Li₃H⁹⁺ as an irregular planar cluster: a lower bound from the local energy of a combination of Slater functions

An electron moves around these fixed nuclei, with positions (x, y, z) in bohr:
  1: charge 1 at (−0.5, 1.2, 0)
  2: charge 3 at (0, −0.1, 0)
  3: charge 3 at (1.5, 0.2, 0)
  4: charge 3 at (−1.4, −0.2, 0)
E is the ground-state energy. In atomic units, without the constant repulsion between the nuclei, H = −∇²/2 + V, where V is the sum over the nuclei of −(charge)/(distance from the nucleus). Write Δ for ∇².
A variational calculation with many Gaussians gives E ≈ −9.420 (computed). The task is to prove a lower bound without a basis set.

Terms that are alike share a coefficient, and are written as sums:
  Σ is over all the nuclei
  Σ_A is over nucleus 1
  Σ_B is over nucleus 2
  Σ_C is over nucleus 3
  Σ_D is over nucleus 4
  Σ_K is over the pair (1, 2), 1.4 apart
  Σ_L is over the pair (2, 4), 1.4 apart
  Σ_M is over the pair (2, 3), 1.5 apart
  Σ_N is over the pair (1, 4), 1.7 apart
Inside a sum, a is the electron's distance from the first nucleus and b from the second. So |∇a| = 1 and Δa = 2/a, and c = ∇a·∇b is the cosine of the angle between the directions to the two nuclei. Also r² = x² + y² + z².

For a positive function P, which may have cusps but no kink across a surface, the local energy of φ = P is
  W = Hφ/φ = V − ΔP/(2P).
For any state ψ, integration by parts gives ⟨ψ|H − W|ψ⟩ = ∫|∇ψ − ψ∇φ/φ|²/2 ≥ 0, so E ≥ inf W (Barta's inequality). If P is a linear combination of fixed functions, W ≥ a given bound is one linear constraint on the coefficients for each point, so the best bound comes from linear programs, and needs no integrals. Only a few constraints are active. Adding a multiple of f to P changes W at the rate ((V − W)f − Δf/2)/P. The sum of these rates, weighted by the active constraints' Lagrange multipliers, is the rate at which the best bound starts to change, so it gives the coefficient's sign. The exception is an f that outgrows P far away, as a negative coefficient would then make P negative. Limits are for ε → 0⁺. Where W diverges, the constraint is that its leading coefficient is not negative, and the rates are those of that coefficient. The rates use the printed coefficients. Multipliers and optimized values are only computed. The multipliers add up to 1, apart from those where W diverges, and negligible ones are left out. “Proved” means that P > 0 and W ≥ the bound were verified for all configurations by interval arithmetic on boxes, with 1/r as a coordinate far away, and with each pole bounded through its coefficient. Proved bounds are rounded down, and the gaps and their percentages come from the bounds and E as printed.

Far away, W tends to −k²/2 if P falls off as exp(−kr), so the bound can only approach E if k ≤ √(−2E) ≈ 4.34. Start with equal orbitals on all the nuclei, P = Σ(exp(−3.7a)). At a nucleus, W has a pole with coefficient 3.7/P minus the charge. For one nucleus of each kind:
  nucleus 1: P ≈ 1.008, coefficient 2.671
  nucleus 2: P ≈ 1.015, coefficient 0.645
  nucleus 3: P ≈ 1.004, coefficient 0.685
  nucleus 4: P ≈ 1.008, coefficient 0.671
No pole is negative, and E ≥ −12.4 is proved, which leaves a gap of 3.0 to the computed E. W is lowest at (−0.69, 0.02, 0), 0.70 from nucleus 2, which is constraint (1).

Each new term comes from a scan of simple ones, with exponents and constants sized from the variational calculation. Every candidate in turn is added, with all the coefficients roughly optimized, and is set aside if that fails or makes them very large. One of the rest is picked by how close its bound comes to the computed E, with a penalty for a long formula. The other candidates shown are sampled afterwards, favouring those that gain, but leaving out any that beat it or nearly tie. Pairs of the candidates shown are tried too, though some may be skipped. A pair is kept only if it looks clearly better than those tried that include the term picked and have no tiny coefficient. The search also tries dropping a term that it added earlier. These tries are reported only when they are adopted.

Round 1. About 160 candidates are tried for a term βf, including these:
  f = Σ_B(a² exp(−3.7a)), Δf = Σ_B((6 − 22.2a + 13.69a²) exp(−3.7a)). It outgrows P far away, so β ≥ 0.
  f = Σ_K((a + b)² exp(−1.85a − 1.85b)), Δf = Σ_K((4(a + b)/a − 3.7(a + b)²/a + 4(a + b)/b − 3.7(a + b)²/b + 4(1 + c) − 14.8(1 + c)(a + b) + 6.845(1 + c)(a + b)²) exp(−1.85a − 1.85b)). It outgrows P far away, so on its own it needs β ≥ 0.
  f = Σ_A(a² exp(−6a)), Δf = Σ_A((6 − 36a + 36a²) exp(−6a)).
  f = Σ_M(exp(−2.96a − 0.74b)), Δf = Σ_M((−5.92/a − 1.48/b + 0.5476(17 + 8c)) exp(−2.96a − 0.74b)).
  f = Σ_L((a + b) exp(−1.85a − 1.85b)), Δf = Σ_L((2/a − 3.7(a + b)/a + 2/b − 3.7(a + b)/b − 7.4(1 + c) + 6.845(1 + c)(a + b)) exp(−1.85a − 1.85b)). It outgrows P far away, so on its own it needs β ≥ 0.
  f = Σ_K(exp(−2.96a − 0.74b)), Δf = Σ_K((−5.92/a − 1.48/b + 0.5476(17 + 8c)) exp(−2.96a − 0.74b)).
With all the coefficients optimized again:
  f | rate at (1) | best β | bound
  Σ_B(a² exp(−3.7a)) | 1.2 | 1.5 | −11.24
  Σ_K((a + b)² exp(−1.85a − 1.85b)) | 2.6 | 1.0 | −11.16
  Σ_A(a² exp(−6a)) | −0.023 | −4.0 | −12.30
  Σ_M(exp(−2.96a − 0.74b)) | −0.056 | no gain (meaning under about 1% of what is left to gain)
  Σ_L((a + b) exp(−1.85a − 1.85b)) | 3.3 | 3.4 | −11.78
  Σ_K(exp(−2.96a − 0.74b)) | 0.089 | 1.8 | −12.35
Some of their pairs, including the one that looked best, as βf + γg:
  f | g | best β, γ | bound
  Σ_M(exp(−2.96a − 0.74b)) | Σ_K(exp(−2.96a − 0.74b)) | −0.15, 1.9 | −12.34
  Σ_M(exp(−2.96a − 0.74b)) | Σ_L((a + b) exp(−1.85a − 1.85b)) | 1.3, 1.7 | −10.60
  Σ_K((a + b)² exp(−1.85a − 1.85b)) | Σ_A(a² exp(−6a)) | 1.2, −9.2 | −11.02
  Σ_K((a + b)² exp(−1.85a − 1.85b)) | Σ_M(exp(−2.96a − 0.74b)) | 1.0, −0.18 | −11.16
Keep Σ_M(exp(−2.96a − 0.74b)) and Σ_L((a + b) exp(−1.85a − 1.85b)), so that P = Σ(exp(−3.7a)) + β Σ_M(exp(−2.96a − 0.74b)) + γ Σ_L((a + b) exp(−1.85a − 1.85b)).
With γ = 2 and β = 1.3, E ≥ −10.61 is proved, which leaves a gap of 1.2.
At the optimum, the active constraints are:
  (1) (−0.284, −0.03, 0), 0.29 from nucleus 2: multiplier 0.75
  (2) (0.86, 0.31, 0), 0.65 from nucleus 3: multiplier 0.25

Round 2. About 150 candidates are tried for a term δf, including these:
  f = Σ_M(exp(−1.85a − 1.85b)), Δf = Σ_M((−3.7/a − 3.7/b + 6.845(1 + c)) exp(−1.85a − 1.85b)).
  f = Σ_K((b − a) exp(−3.7b)), Δf = Σ_K((−2/a + 2/b − 7.4(b − a)/b + 7.4(c − 1) + 13.69(b − a)) exp(−3.7b)).
  f = Σ_M(b exp(−3.7a)), Δf = Σ_M((2/b − 7.4b/a + 13.69b − 7.4c) exp(−3.7a)).
  f = Σ_M((a − b) exp(−3.7a)), Δf = Σ_M((2/a − 7.4(a − b)/a − 2/b + 7.4(c − 1) + 13.69(a − b)) exp(−3.7a)).
  f = Σ_M(b² exp(−3.7a)), Δf = Σ_M((6 − 7.4b²/a + 13.69b² − 14.8bc) exp(−3.7a)). It outgrows P far away, so δ ≥ 0.
With all the coefficients optimized again:
  f | rates at (1), (2) | weighted sum | best δ | bound
  Σ_M(exp(−1.85a − 1.85b)) | −0.12, 1.4 | 0.26 | 0.33 | −10.54
  Σ_K((b − a) exp(−3.7b)) | 0.76, 0.43 | 0.68 | 0.17 | −10.53
  Σ_M(b exp(−3.7a)) | 2.2, −0.93 | 1.4 | 0.41 | −10.31
  Σ_M((a − b) exp(−3.7a)) | −2.0, 1.0 | −1.3 | −0.31 | −10.38
  Σ_M(b² exp(−3.7a)) | 6.0, −1.2 | 4.2 | 0.14 | −10.28
Keep Σ_M(b² exp(−3.7a)), so that P = Σ(exp(−3.7a)) + β Σ_M(exp(−2.96a − 0.74b)) + γ Σ_L((a + b) exp(−1.85a − 1.85b)) + δ Σ_M(b² exp(−3.7a)).
With δ = 0.14, γ = 3 and β = 3, E ≥ −10.31 is proved, which leaves a gap of 0.89.
At the optimum, the active constraints are:
  (1) (−0.1, 0.53, 0), 0.64 from nucleus 2: multiplier 0.81
  (2) (−1.28, −0.18, 0), 0.12 from nucleus 4: multiplier 0.1
  (3) (−0.21, 0.02, 0), 0.24 from nucleus 2: multiplier 0.06
  (4) (0.96, 0.39, 0), 0.57 from nucleus 3: multiplier 0.03

Round 3. About 150 candidates are tried for a term ηf, including these:
  f = Σ_N(exp(−2.96a − 0.74b)), Δf = Σ_N((−5.92/a − 1.48/b + 0.5476(17 + 8c)) exp(−2.96a − 0.74b)).
  f = y² exp(−3.7√(0.2 + r²))/(0.2 + r²), Δf = (2/(0.2 + r²) − 25.9y²/((0.2 + r²)√(0.2 + r²)) − 14y²/(0.2 + r²)² + 13.69r²y²/(0.2 + r²)² + 18.5r²y²/((0.2 + r²)²√(0.2 + r²)) + 8r²y²/(0.2 + r²)³) exp(−3.7√(0.2 + r²)).
  f = Σ_K(a exp(−3.7b)), Δf = Σ_K((2/a − 7.4a/b + 13.69a − 7.4c) exp(−3.7b)).
  f = Σ_B(exp(−3.7a)/(1 + a)), Δf = Σ_B((−7.4/(a(1 + a)) + 13.69/(1 + a) − 2/(a(1 + a)²) + 7.4/(1 + a)² + 2/(1 + a)³) exp(−3.7a)).
With all the coefficients optimized again:
  f | rates at (1), (2), (3), (4) | weighted sum | best η | bound
  Σ_N(exp(−2.96a − 0.74b)) | 0.0026, −0.12, −0.076, −0.018 | −0.015 | no gain
  y² exp(−3.7√(0.2 + r²))/(0.2 + r²) | 1.2, −0.0056, −0.49, −0.034 | 0.94 | 0.18 | −10.20
  Σ_K(a exp(−3.7b)) | −1.1, −0.30, −0.57, −0.27 | −0.96 | −0.30 | −10.09
  Σ_B(exp(−3.7a)/(1 + a)) | −0.29, −0.093, 0.24, −0.17 | −0.23 | −0.23 | −10.24
Keep Σ_K(a exp(−3.7b)), so that P = Σ(exp(−3.7a)) + β Σ_M(exp(−2.96a − 0.74b)) + γ Σ_L((a + b) exp(−1.85a − 1.85b)) + δ Σ_M(b² exp(−3.7a)) + η Σ_K(a exp(−3.7b)).
With η = −0.3, δ = 0.2, γ = 2 and β = 3.9, E ≥ −10.11 is proved, which leaves a gap of 0.69.
At the optimum, the active constraints are:
  (1) (0.98, 0.55, 0), 0.63 from nucleus 3: multiplier 0.5
  (2) (−1.084, −0.134, 0), 0.32 from nucleus 4: multiplier 0.36
  (3) (−0.13, −0.28, 0), 0.22 from nucleus 2: multiplier 0.14

Round 4. So far k = 3.7. Try other values in P = Σ(exp(−ka)) + β Σ_M(exp(−0.8ka − 0.2kb)) + γ Σ_L((a + b) exp(−0.5ka − 0.5kb)) + δ Σ_M(b² exp(−ka)) + η Σ_K(a exp(−kb)), optimizing the coefficients for each:
  k = 3.1: −10.84
  k = 3.4: −10.21
  k = 3.7: −10.09
  k = 4: −10.50
  k = 4.3: −11.28
So k stays at 3.7.

Round 5. About 150 candidates are tried for a term ζf, including these:
  f = Σ_N((a − b)² exp(−1.85a − 1.85b)), Δf = Σ_N((4(a − b)/a − 3.7(a − b)²/a − 4(a − b)/b − 3.7(a − b)²/b + 4(1 − c) + 6.845(1 + c)(a − b)²) exp(−1.85a − 1.85b)).
  f = Σ_C(exp(−6a)), Δf = Σ_C((36 − 12/a) exp(−6a)).
  f = Σ_N(exp(−3.7a)/(1 + b)), Δf = Σ_N((−7.4/(a(1 + b)) + 13.69/(1 + b) − 2/(b(1 + b)²) + 7.4c/(1 + b)² + 2/(1 + b)³) exp(−3.7a)).
  f = Σ_K(exp(−2.96a − 0.74b)).
  f = Σ_L(exp(−1.85a − 1.85b)), Δf = Σ_L((−3.7/a − 3.7/b + 6.845(1 + c)) exp(−1.85a − 1.85b)).
  f = Σ_L(exp(−0.74a − 2.96b)), Δf = Σ_L((−1.48/a − 5.92/b + 0.5476(17 + 8c)) exp(−0.74a − 2.96b)).
With all the coefficients optimized again:
  f | rates at (1), (2), (3) | weighted sum | best ζ | bound
  Σ_N((a − b)² exp(−1.85a − 1.85b)) | −0.0066, 0.30, −0.0088 | 0.10 | 0.86 | −10.04
  Σ_C(exp(−6a)) | −0.90, −0.0000055, −0.00067 | −0.45 | −0.20 | −10.06
  Σ_N(exp(−3.7a)/(1 + b)) | −0.016, −0.028, −0.016 | −0.020 | −1.1 | −10.07
  Σ_K(exp(−2.96a − 0.74b)) | −0.044, −0.070, −0.066 | −0.056 | no gain
  Σ_L(exp(−1.85a − 1.85b)) | −0.020, 0.46, −0.0037 | 0.16 | 1.6 | −10.03
  Σ_L(exp(−0.74a − 2.96b)) | −0.0054, 1.1, −0.094 | 0.38 | 0.77 | −10.00
Keep Σ_L(exp(−0.74a − 2.96b)), so that P = Σ(exp(−3.7a)) + β Σ_M(exp(−2.96a − 0.74b)) + γ Σ_L((a + b) exp(−1.85a − 1.85b)) + δ Σ_M(b² exp(−3.7a)) + η Σ_K(a exp(−3.7b)) + ζ Σ_L(exp(−0.74a − 2.96b)).
With ζ = 0.8, η = −0.6, δ = 0.5, γ = 2 and β = 7.5, E ≥ −10.02 is proved, which leaves a gap of 0.60.
At the optimum, the active constraints are:
  (1) (1.09, 0.5, 0), 0.51 from nucleus 3: multiplier 0.56
  (2) (0.05, −0.31, 0), 0.22 from nucleus 2: multiplier 0.19
  (3) (−0.29, 0.57, 0), 0.66 from nucleus 1: multiplier 0.19
  (4) (−0.77, −0.05, 0), 0.65 from nucleus 4: multiplier 0.06

Round 6. About 150 candidates are tried for a term κf, including these:
  f = Σ_M(ab exp(−3a − 3b)), Δf = Σ_M((2a/b + 2b/a − 6a(2 + c) − 6b(2 + c) + 2c + 18ab(1 + c)) exp(−3a − 3b)).
  f = Σ_M(exp(−3.7a)/(1 + b)), Δf = Σ_M((−7.4/(a(1 + b)) + 13.69/(1 + b) − 2/(b(1 + b)²) + 7.4c/(1 + b)² + 2/(1 + b)³) exp(−3.7a)).
  f = Σ_K((a − b)² exp(−1.85a − 1.85b)), Δf = Σ_K((4(a − b)/a − 3.7(a − b)²/a − 4(a − b)/b − 3.7(a − b)²/b + 4(1 − c) + 6.845(1 + c)(a − b)²) exp(−1.85a − 1.85b)).
  f = Σ_K(exp(−0.74a − 2.96b)), Δf = Σ_K((−1.48/a − 5.92/b + 0.5476(17 + 8c)) exp(−0.74a − 2.96b)).
With all the coefficients optimized again:
  f | rates at (1), (2), (3), (4) | weighted sum | best κ | bound
  Σ_M(ab exp(−3a − 3b)) | 0.045, −0.0063, −0.0016, −0.0015 | 0.024 | 1.4 | −9.99
  Σ_M(exp(−3.7a)/(1 + b)) | −0.046, 0.15, −0.081, −0.097 | −0.018 | no gain
  Σ_K((a − b)² exp(−1.85a − 1.85b)) | −0.018, 0.0045, −0.53, −0.045 | −0.11 | −3.5 | −9.94
  Σ_K(exp(−0.74a − 2.96b)) | −0.077, −0.095, 0.40, −0.068 | 0.011 | no gain
Keep Σ_K((a − b)² exp(−1.85a − 1.85b)), so that P = Σ(exp(−3.7a)) + β Σ_M(exp(−2.96a − 0.74b)) + γ Σ_L((a + b) exp(−1.85a − 1.85b)) + δ Σ_M(b² exp(−3.7a)) + η Σ_K(a exp(−3.7b)) + ζ Σ_L(exp(−0.74a − 2.96b)) + κ Σ_K((a − b)² exp(−1.85a − 1.85b)).
With κ = −4, ζ = 2, η = −0.7, δ = 0.7, γ = 1.4 and β = 9, E ≥ −9.96 is proved, which leaves a gap of 0.54.
At the optimum, the active constraints are:
  (1) (1.11, 0.52, 0), 0.50 from nucleus 3: multiplier 0.58
  (2) (0.04, −0.12, 0.28), 0.28 from nucleus 2: multiplier 0.2
  (3) (−0.57, −0.11, 0), 0.57 from nucleus 2: multiplier 0.16
  (4) (0.1, −0.31, 0), 0.23 from nucleus 2: multiplier 0.06

Round 7. About 150 candidates are tried for a term νf, including these:
  f = Σ_M(a² exp(−3.7b)), Δf = Σ_M((6 − 7.4a²/b + 13.69a² − 14.8ac) exp(−3.7b)).
  f = Σ_D(a³ exp(−3.7a)), Δf = Σ_D((12a − 29.6a² + 13.69a³) exp(−3.7a)). It outgrows P far away, so ν ≥ 0.
  f = Σ_B(a² exp(−10a)), Δf = Σ_B((6 − 60a + 100a²) exp(−10a)).
  f = Σ_M((b − a) exp(−3.7b)), Δf = Σ_M((−2/a + 2/b − 7.4(b − a)/b + 7.4(c − 1) + 13.69(b − a)) exp(−3.7b)).
  f = Σ_L(a² exp(−3.7b)), Δf = Σ_L((6 − 7.4a²/b + 13.69a² − 14.8ac) exp(−3.7b)).
  f = Σ_M(exp(−0.74a − 2.96b)), Δf = Σ_M((−1.48/a − 5.92/b + 0.5476(17 + 8c)) exp(−0.74a − 2.96b)).
With all the coefficients optimized again:
  f | rates at (1), (2), (3), (4) | weighted sum | best ν | bound
  Σ_M(a² exp(−3.7b)) | −3.0, −0.0076, −0.00037, −0.0078 | −1.7 | no gain
  Σ_D(a³ exp(−3.7a)) | −0.0081, −0.039, 0.031, −0.048 | −0.010 | no gain
  Σ_B(a² exp(−10a)) | −0.00046, 0.036, −0.0086, 0.043 | 0.0081 | 1.9 | −9.93
  Σ_M((b − a) exp(−3.7b)) | 1.8, −0.012, −0.0036, −0.015 | 1.0 | 0.14 | −9.81
  Σ_L(a² exp(−3.7b)) | −0.00058, −0.0078, −0.39, −0.0054 | −0.065 | no gain
  Σ_M(exp(−0.74a − 2.96b)) | 0.73, −0.029, −0.0071, −0.035 | 0.41 | 0.39 | −9.82
Keep Σ_M((b − a) exp(−3.7b)), so that P = Σ(exp(−3.7a)) + β Σ_M(exp(−2.96a − 0.74b)) + γ Σ_L((a + b) exp(−1.85a − 1.85b)) + δ Σ_M(b² exp(−3.7a)) + η Σ_K(a exp(−3.7b)) + ζ Σ_L(exp(−0.74a − 2.96b)) + κ Σ_K((a − b)² exp(−1.85a − 1.85b)) + ν Σ_M((b − a) exp(−3.7b)).
With ν = 0.2, κ = −1, ζ = 1, η = −0.4, δ = 0.62, γ = 2.6 and β = 7.8, E ≥ −9.83 is proved, which leaves a gap of 0.41.

In all, P = Σ(exp(−3.7a)) + 7.8 Σ_M(exp(−2.96a − 0.74b)) + 2.6 Σ_L((a + b) exp(−1.85a − 1.85b)) + 0.62 Σ_M(b² exp(−3.7a)) − 0.4 Σ_K(a exp(−3.7b)) + Σ_L(exp(−0.74a − 2.96b)) − Σ_K((a − b)² exp(−1.85a − 1.85b)) + 0.2 Σ_M((b − a) exp(−3.7b))
gives E ≥ −9.83. The gap is 4.4% of the binding energy, −E.